Choosing N-representability conditions beyond P, Q and G: 7 electrons in 7 orbitals of the pentadienyl radical with the three bonds at C5 each 16° out of plane

The pentadienyl radical (C₅H₇, SMILES C=C[CH]C=C, with its heavy atoms numbered from the left), with the three bonds at C5 each 16° out of plane. Bond lengths in Å: C3–C4 1.40; C4–C5 1.35; C5–H12 1.08. We keep 7 electrons in 7 localized ROHF/6-31G orbitals of the doublet, and freeze the other 30. Filled in the mean field: 1 = σ(C3–C4), 2 = σ(C5–H12), 3 = π(C4–C5). Half filled: 4 = p(C1) − p(C3) + p(C5). Empty: 5 = π*(C3–C4–C5), 6 = σ*(C5–H12), 7 = σ*(C3–C4).

H = Σ h_pq E_pq + ½ Σ (pq|rs)(E_pq E_rs − δ_qr E_ps), where E_pq = a_p†a_q + b_p†b_q, and a and b annihilate up and down electrons. Our bounds are for this finite model, defined by these rounded integrals, with h_pq = h_qp, (pq|rs) = (qp|rs) = (rs|pq) and all others zero. Repulsion integrals under 12 were replaced by their mean field. All energies are in millihartree.
h11 = −3132, h22 = −2688, h33 = −2502, h44 = −1956, h55 = −2230, h66 = −1820, h77 = −1993, h12 = 39, h13 = 12, h16 = 3, h17 = 129, h23 = 18, h24 = −1, h25 = 14, h26 = −230, h27 = −10, h34 = −70, h35 = 108, h36 = 12, h45 = −143, h46 = −7, h56 = −53, h57 = −13, h67 = −55
(11|11) = 736, (11|22) = 223, (11|33) = 400, (11|44) = 365, (11|55) = 443, (11|66) = 228, (11|77) = 671, (22|22) = 686, (22|33) = 337, (22|44) = 238, (22|55) = 334, (22|66) = 639, (22|77) = 233, (33|33) = 408, (33|44) = 292, (33|55) = 422, (33|66) = 336, (33|77) = 398, (44|44) = 334, (44|55) = 309, (44|66) = 238, (44|77) = 364, (55|55) = 464, (55|66) = 335, (55|77) = 452, (66|66) = 644, (66|77) = 236, (77|77) = 664
(13|13) = 31, (14|14) = 24, (15|15) = 20, (17|17) = 152, (23|23) = 15, (24|24) = 12, (25|25) = 16, (26|26) = 157, (34|34) = 70, (35|35) = 105, (37|37) = 15, (45|45) = 71, (47|47) = 16, (56|56) = 12, (57|57) = 29
(11|16) = 25, (11|26) = 33, (11|27) = 19, (11|34) = −72, (11|35) = −88, (11|45) = −45, (11|46) = −12, (22|16) = −14, (22|17) = −34, (22|25) = −14, (22|27) = −28, (22|34) = 100, (22|35) = 59, (22|45) = 96, (22|46) = 21, (33|17) = −51, (33|26) = 62, (33|34) = 36, (33|35) = −36, (33|45) = 44, (44|17) = 49, (44|26) = 40, (44|34) = −29, (44|35) = 20, (44|45) = −32, (55|17) = −62, (55|26) = 66, (55|34) = 23, (55|35) = −56, (55|45) = 35, (66|16) = −14, (66|17) = −33, (66|23) = −12, (66|25) = −15, (66|27) = −25, (66|34) = 97, (66|35) = 58, (66|45) = 94, (66|46) = 17, (77|16) = 21, (77|26) = 34, (77|27) = 18, (77|34) = −65, (77|35) = −87, (77|45) = −49
(13|14) = −22, (13|15) = −15, (13|57) = 27, (14|47) = 16, (14|57) = −18, (15|37) = 17, (15|57) = −16, (17|34) = −36, (17|35) = 60, (17|45) = −50, (23|24) = 13, (23|25) = 14, (23|26) = 12, (24|25) = 13, (24|26) = 14, (26|34) = 27, (26|35) = 25, (26|45) = 28, (34|35) = 32, (34|45) = 66, (35|45) = 19, (37|57) = −12

How cheaply can we bound the energy E of the lowest doublet to within 0.4? The variational 2-RDM (two-electron reduced density matrix) lower bound, or bootstrap, is a semidefinite program. Its unknowns are the one- and two-body moments (expectation values), and it minimizes ⟨H⟩ under conditions that the true state meets. The moments that it finds, the minimizer, need not be those of any state. They can be taken real, and averaged over spin rotations. For an open shell, averaging over rotations makes the program smaller but the bound weaker. We start with the sum rules ⟨N⟩ = 7, ⟨E_pq N⟩ = 7⟨E_pq⟩ and ⟨S²⟩ = ¾, and with ⟨O†O⟩ ≥ 0 for every O that removes two electrons (the P condition), adds two (Q) or moves one (G). At each step we try further conditions, going on to larger ones, up to a limit, if none gains much. We shortlist them by their results, and from that list keep the cheapest that meets the target, or else the cheapest that gains at least nine tenths as much as the best.

For orbital 1, say, α1 = a1†a1, β1 = b1†b1, α1′ = 1 − α1, n1 = E11, m1 = 2 − n1, S1 is its spin, and z1 and s1 project on zero and single occupation. A configuration lists the number of electrons in each orbital. The upper bound comes from a trial state, here the lowest doublet eigenvector, at −11409.068. Its main configurations, with their weights rounded down, are 2221000 90.8%, 2211100 4.0%, 2201200 1.6%, 2212000 0.98%, 2021020 0.70%, 0221002 0.36%. Numbers are computed in floating point unless they are called proved. Proved bounds are rounded outwards. Unproved energies and gains can be off by 1 in their last digit, as we round them so that they add up. Working uses the printed numbers, an expectation value given without working uses the unrounded moments, and a 0 may be a small number rounded.

Step 1. P, Q and G give −11418.045, which leaves a gap of 8.977. We show a few of the moments, rounded, in units of 10⁻⁴. We mostly pick ones that differ a lot from the trial state's, or that a test below depends on.
moment | meaning | trial state | minimizer
z2 | σ(C5–H12) empty | 80 | 95
m1m2 | holes in σ(C3–C4) times holes in σ(C5–H12) | 3 | 194
m2n7 | holes in σ(C5–H12) times electrons in σ*(C3–C4) | 3 | 194
m3n5 | holes in π(C4–C5) times electrons in π*(C3–C4–C5) | 1181 | 1386
S2·S4 | spin correlation of σ(C5–H12) and orbital 4 | 0 | 44
S3·S5 | spin correlation of π(C4–C5) and π*(C3–C4–C5) | 80 | 55
E71E53 | electrons from σ(C3–C4) to σ*(C3–C4) and from π(C4–C5) to π*(C3–C4–C5) | −993 | −1268
Against the trial state, the minimizer changes the terms of H that move no electrons by +8.53. Among the others, it saves most on moving two electrons from σ(C3–C4) and π(C4–C5) to π*(C3–C4–C5) and σ*(C3–C4) (−4.12), then a pair from π(C4–C5) to π*(C3–C4–C5) (−3.94), then a pair from σ(C3–C4) to σ*(C3–C4) (−1.69).

To find the numbered tests, we scan thousands of simple inequalities at the minimizer, and pick a few that it breaks, favouring short ones with a large estimated gain. For contrast, we sometimes add one that it meets.

(1) Let T = S1 + S3 + S6, the spin of σ(C3–C4), π(C4–C5) and σ*(C5–H12), and X = s3 − s1 − s6. If just 3 is singly occupied, X = 1 and a spin is left over, so T² ≥ ¾. Otherwise X ≤ 0. So T² ≥ ¾X.
⟨T² − ¾X⟩ = ⟨(3/2) s1 + (3/2) s6 + 2 S1·S3 + 2 S1·S6 + 2 S3·S6⟩ = (3/2)(66) + (3/2)(28) + 2(−42) + 2(2) + 2(−5) = 51, so it holds. The trial state gives 92.

(2) The spin of orbital 4 can couple to σ(C5–H12) only while that holds one electron, and S2·S4 is −¾ in a singlet and ¼ in a triplet. So S2·S4 ≤ ¼ s2.
⟨¼ s2 − S2·S4⟩ = ¼(17) − 44 ≈ −40, which is impossible. The trial state gives 3.4.

(3) X = α4 + α5 − α3′ takes integer values, so X(X − 1) ≥ 0.
⟨½X(X − 1)⟩ = ⟨α3′ − α3′α4 − α3′α5 + α4α5⟩ = 468 − 328 − 328 + 139 = −49, which is impossible. The trial state gives 5.3.

Erdahl's T1 condition is ⟨O†O + OO†⟩ ≥ 0 for any sum O of products of three annihilators. The three-body terms cancel. T2 is like T1, but for products of a creator followed by two annihilators. T2′ extends T2 by letting each of its two squares add its own single annihilators, on any of the same orbitals, to O. Braces limit O to some orbitals. Three sets in braces give the orbitals for each of O's three factors. Doublet or quartet limits O to that spin. We can ask that a few orbitals have a positive reduced density matrix, with only the electron numbers and spins that the other orbitals can complete. Its higher moments are new unknowns, shared with any other condition on those orbitals.
A condition's cost is its number of Lagrange multipliers: one for an equation or inequality, and r(r + 1)/2 for each spin block with r rows, which makes 3724 for P, Q and G. Its least eigenvalue is that of its matrix at the current minimizer, in the moments' units, with a row for each distinct product of operators. Its gain is the rise in the bound when we add it and solve again. A density matrix has a row for each allowed state. Higher moments are chosen to make the least eigenvalue as large as possible, even where kept conditions share them.
To search for good orbitals for a type of condition, we estimate the gains of many choices, solve with up to three of the most promising, and list the best. Other candidates may just take the orbitals of a numbered test. In all we solve with 18 conditions, and list 11.
condition | cost | least eigenvalue | gain
(3) alone | 1 | – | 0.666
(2) alone | 1 | – | 0.237
(1) alone | 1 | – | 0.000
density matrix of {2,4} | 15 | −20 | 0.237
(3) for every choice of orbitals | 35 | – | 0.919
T2′ on {4,7}†{1,7}{1,4,7} | 274 | −41 | 0.538
density matrices of all pairs | 315 | −20 | 0.674
doublet T2 on {1,4,5,7}†{3,4,5}{3,4,5} | 666 | −59 | 1.873
T2 on {1,4,5,7}†{3,4,5}{3,4,5} | 744 | −59 | 1.931
T1 on {1,4,7}{1,3,4,5}{3,4,5,7} | 796 | −67 | 5.037
T1 on {1,3,4,5,7} | 875 | −67 | 5.335
We keep T1 on {1,4,7}{1,3,4,5}{3,4,5,7}, and the gap falls to 3.940.

Step 2.
moment | meaning | trial state | minimizer
z2 | σ(C5–H12) empty | 80 | 94
m2n5 | holes in σ(C5–H12) times electrons in π*(C3–C4–C5) | 28 | 202
n5n6 | electrons in π*(C3–C4–C5) times electrons in σ*(C5–H12) | 24 | 201
S2·S4 | spin correlation of σ(C5–H12) and orbital 4 | 0 | 29
E53² | a pair from π(C4–C5) to π*(C3–C4–C5) | −2504 | −2663

(4) W = 2 S2·S6 − S2·S4 vanishes unless σ(C5–H12) has an unpaired electron. If only orbital 6 has one too, W ≥ −3/2, and if only 4 has, W ≥ −¼. If both have, W is ¼ in the quartet and −¼ ± ½√7 in the doublets. So, rounding down, W ≥ −(13/8) s2.
⟨(13/8) s2 + 2 S2·S6 − S2·S4⟩ = (13/8)(18) + 2(−12) − 29 = −23.75, which is impossible. The trial state gives 2.8.

(5) While σ(C5–H12) holds one electron, the other orbitals have spin 0 or 1, to make ½ in all. Then S2·S = ½(S² + S2² − (S − S2)²) is ¾ or −¼. So S2·S ≤ ¾ s2.
⟨S2·S⟩ = ⟨¾ s2 + S1·S2 + S2·S3 + S2·S4 + S2·S5 + S2·S6 + S2·S7⟩ = ¾(18) + 4 + 28 + 29 + 1 + (−12) + 1 = 64.5
⟨¾ s2 − S2·S⟩ = ¾(18) − 64.5 = −51, which is impossible. The trial state gives 9.7. Mixing in 51/60.7 ≈ 84% of the trial state would repair it, so alone it can close at most that much of the gap.

The stability condition is ⟨[O†, [H, O]]⟩ ≥ 0 for every combination O of the E_pq, which keeps N and S and so can't lower the energy.
We solve with 18 conditions, and list 9.
condition | cost | least eigenvalue | gain
(5) alone | 1 | – | 0.033
(5) for every choice of orbitals | 7 | – | 0.058
density matrix of {2,4,6} | 105 | −3.3 | 0.073
doublet T2 on {1,3,4,5}†{2}{2,5,6} | 210 | −35 | 0.299
T1 on {2,3}{3,6}{3,4,5,6} | 238 | −41 | 0.538
T2 on {2,3,4} | 423 | −33 | 0.083
T1 on {2,3,4,5,6} | 875 | −47 | 1.079
T2′ on {2,3,4,5}†{2,6}{2,5,6} | 981 | −41 | 0.459
stability condition | 1225 | – | 0.000
We keep T1 on {2,3,4,5,6}, and the gap falls to 2.861.

Step 3.
moment | meaning | trial state | minimizer
m1m2 | holes in σ(C3–C4) times holes in σ(C5–H12) | 3 | 110
m1n6 | holes in σ(C3–C4) times electrons in σ*(C5–H12) | 3 | 121
m2n7 | holes in σ(C5–H12) times electrons in σ*(C3–C4) | 3 | 95
S1·S2 | spin correlation of σ(C3–C4) and σ(C5–H12) | 0 | 9
E51E73 | electrons from σ(C3–C4) to π*(C3–C4–C5) and from π(C4–C5) to σ*(C3–C4) | −9 | −126

(6) Let T = S2 + S6, the spin of σ(C5–H12) and σ*(C5–H12), and R = S − T. They must couple to spin ½, so T·S = ½(S² + T² − R²) is 0 if T² = 0, and otherwise has these ranges: T² = ¾, −¼ to ¾; T² = 2, −½ to 1. So T² − T·S ≥ 0.
⟨T·R⟩ = ⟨S1·S2 + S2·S3 + S2·S4 + S2·S5 + S2·S7 + S1·S6 + S3·S6 + S4·S6 + S5·S6 + S6·S7⟩ = 9 + 2 + 3 + 2 + (−5) + (−6) + 4 + 2 + 2 + 8 = 21
With T·S = T² + T·R, ⟨T² − T·S⟩ = ⟨−T·R⟩ = −21, which is impossible. The trial state gives 2.

(7) This tests the amplitude for moving an electron from orbital 4 to σ*(C5–H12) with the T1 operators u = a2a6a7, v = a1a6a7 and w = a2a4a7, writing (u,v) for ⟨u†v + vu†⟩.
(u,u) = ⟨α2α6α7 + α2′α6′α7′⟩ = ⟨α2′ − α2′α6 − α2′α7 + α6α7⟩ = 97 − 91 − 25 + 27 = 8
(v,v) = ⟨α1α6α7 + α1′α6′α7′⟩ = ⟨α1′ − α1′α6 − α1′α7 + α6α7⟩ = 88 − 32 − 76 + 27 = 7
(w,w) = ⟨α2α4α7 + α2′α4′α7′⟩ = ⟨α2′ − α2′α4 − α2′α7 + α4α7⟩ = 97 − 54 − 25 + 43 = 61
(u,v) = ⟨−a2†a1 + a2†a1α6 + a2†a1α7⟩ = −(−14) + (−2) + 3 = 15
(u,w) = ⟨−a6†a4α2′ + a6†a4α7⟩ = −6 + (−25) = −31
(v,w) = ⟨a1†a6†a4a2⟩ = 1
For O = 2u − v + w, (O,O) = 4(8) + 7 + 61 − 4(15) + 4(−31) − 2(1) = −86, which is impossible. The trial state gives 68. So alone it can close at most 86/154 ≈ 56% of the gap.

We solve with 39 conditions, and list 12. From a long list like this one we also drop some at random, but never the best of all.
condition | cost | least eigenvalue | gain
(6) alone | 1 | – | 0.215
(7) alone | 1 | – | 0.079
(6) for every choice of orbitals | 21 | – | 0.215
T1 on {7}{1,2}{4,6} | 46 | −16 | 0.110
T1 on {1,2,6,7} | 220 | −17 | 0.167
T1 on {2,3}{3,6}{3,4,5,6} | 238 | 0.06 | 0.000
T1 on {1,2,4,6,7} | 875 | −22 | 0.375
T1 on {1,2}{3,4,6}{4,5,6,7} | 991 | −22 | 0.190
T1 on {1,3,4,5,6,7} | 2695 | −29 | 0.535
T1 on {3,4,5,6,7}{3,4,5,6,7}{1,2,4,5,6,7} | 4560 | −30 | 0.525
all of T1 | 6958 | −36 | 0.986
T2′ on {2,4,5,6,7}†{1,2,7}{1,3,4,6,7} | 12270 | −58 | 0.747
The last addition has cut the gain of T1 on {2,3}{3,6}{3,4,5,6} from 0.538 to 0.000. We keep all of T1, and the gap falls to 1.875.

Step 4. The unit is now 10⁻⁵.
moment | meaning | trial state | minimizer
m1m2 | holes in σ(C3–C4) times holes in σ(C5–H12) | 26 | 1161
m1n5 | holes in σ(C3–C4) times electrons in π*(C3–C4–C5) | 645 | 841
m2n7 | holes in σ(C5–H12) times electrons in σ*(C3–C4) | 28 | 1093
m3n7 | holes in π(C4–C5) times electrons in σ*(C3–C4) | 581 | 779
E51E73 | electrons from σ(C3–C4) to π*(C3–C4–C5) and from π(C4–C5) to σ*(C3–C4) | −93 | −842
Against the trial state, the minimizer changes the terms of H that move no electrons by +2.89. Among the others, it saves most on moving two electrons from σ(C3–C4) and π(C4–C5) to π*(C3–C4–C5) and σ*(C3–C4) (−0.78), then two electrons from σ(C3–C4) and orbital 4 to π*(C3–C4–C5) and σ*(C3–C4) (−0.77), then a pair from π(C4–C5) to π*(C3–C4–C5) (−0.69).

(8) X = α4 + α5 + α7 − α1′ − α3′ takes integer values, so X(X − 1) ≥ 0.
⟨½X(X − 1)⟩ = ⟨α1′ + α3′ + α1′α3′ − α1′α4 − α1′α5 − α1′α7 − α3′α4 − α3′α5 − α3′α7 + α4α5 + α4α7 + α5α7⟩ = 815 + 4752 + 139 − 463 − 182 − 731 − 3345 − 2738 − 171 + 1352 + 415 + 109 = −48, which is impossible. The trial state gives 12.1. So alone it can close at most 48/60.1 ≈ 80% of the gap.

We solve with 8 conditions, and list 6.
condition | cost | least eigenvalue | gain
(8) alone | 1 | – | 0.094
stability condition | 1225 | – | 0.000
T2 on {1,2,4,6} | 2380 | −139 | 0.009
T2′ on {1,3,4,5,7} | 10455 | −201 | 0.637
T2 on {1,3,4,5,6,7}†{1,3,4,7}{1,4,5,7} | 11421 | −103 | 0.332
T2′ on {2,4,5,6,7}†{1,2,7}{1,3,4,6,7} | 12270 | −220 | 0.220
We keep T2′ on {1,3,4,5,7}, and the gap falls to 1.238.

Step 5. The unit is now 10⁻⁴.
moment | meaning | trial state | minimizer
m1m2 | holes in σ(C3–C4) times holes in σ(C5–H12) | 3 | 89
m2n7 | holes in σ(C5–H12) times electrons in σ*(C3–C4) | 3 | 90
n6n7 | electrons in σ*(C5–H12) times electrons in σ*(C3–C4) | 3 | 91
E62E43 | electrons from σ(C5–H12) to σ*(C5–H12) and from π(C4–C5) to orbital 4 | −263 | −342
E62E54 | electrons from σ(C5–H12) to σ*(C5–H12) and from orbital 4 to π*(C3–C4–C5) | −263 | −361

We solve with 11 conditions, and list 10.
condition | cost | least eigenvalue | gain
density matrices of all pairs | 315 | 0.17 | 0.000
density matrix of {2,4,5,6} | 943 | −0.14 | 0.077
stability condition | 1225 | – | 0.000
quartet T2 on {1,2,3,4,5,6}†{1,3,4,5,6,7}{2,3,4,5,6,7} | 8001 | −1.3 | 0.020
T2 on {2,3,4,5,6} | 9150 | −12 | 0.104
T2′ on {2,3,4,5,6} | 10455 | −20 | 0.221
T2 on {1,3,4,5,6,7}†{1,3,4,7}{1,4,5,7} | 11421 | −2.6 | 0.005
T2′ on {1,2,3,4,5,6}†{2,3,4,5}{2,3,4,5,6} | 14076 | −19 | 0.238
T2 on {1,2,3,4,5,6} | 27531 | −24 | 0.176
all of T2 | 69874 | −27 | 0.429
We keep all of T2, and the gap falls to 0.809.

We stop here, as the conditions have grown too costly.

These five additions cost 88958, and fall short of the target. Leaving out each addition in turn would lose 0.000, 0.000, 0.024, 0.144 and 0.429. For comparison, P, Q and G would leave 1.875 with all of T1 at a cost of 6958, or 0.294 with all of T2′ at a cost of 74781.

For the member of the multiplet with Sz = S, which S₊ annihilates, instead of the average over rotations, P, Q and G alone would cost 10675 and leave an energy gap of 3.309.

For the conditions that we kept, the Lagrange multipliers write H as a constant plus terms with nonnegative expectation values (a sum-of-squares certificate, too long to print). Rounding them and the trial state, checking in exact arithmetic and rounding the result outwards proves −11409.878 ≤ E ≤ −11409.067.
Evaluating the certificate in the trial state shows where the remaining gap is, rounded so as to add up: 0.021 in P, 0.033 in Q, 0.279 in G, 0.045 in all of T1, 0.141 in T2′ on {1,3,4,5,7} and 0.290 in all of T2. The other conditions have under 0.001 each.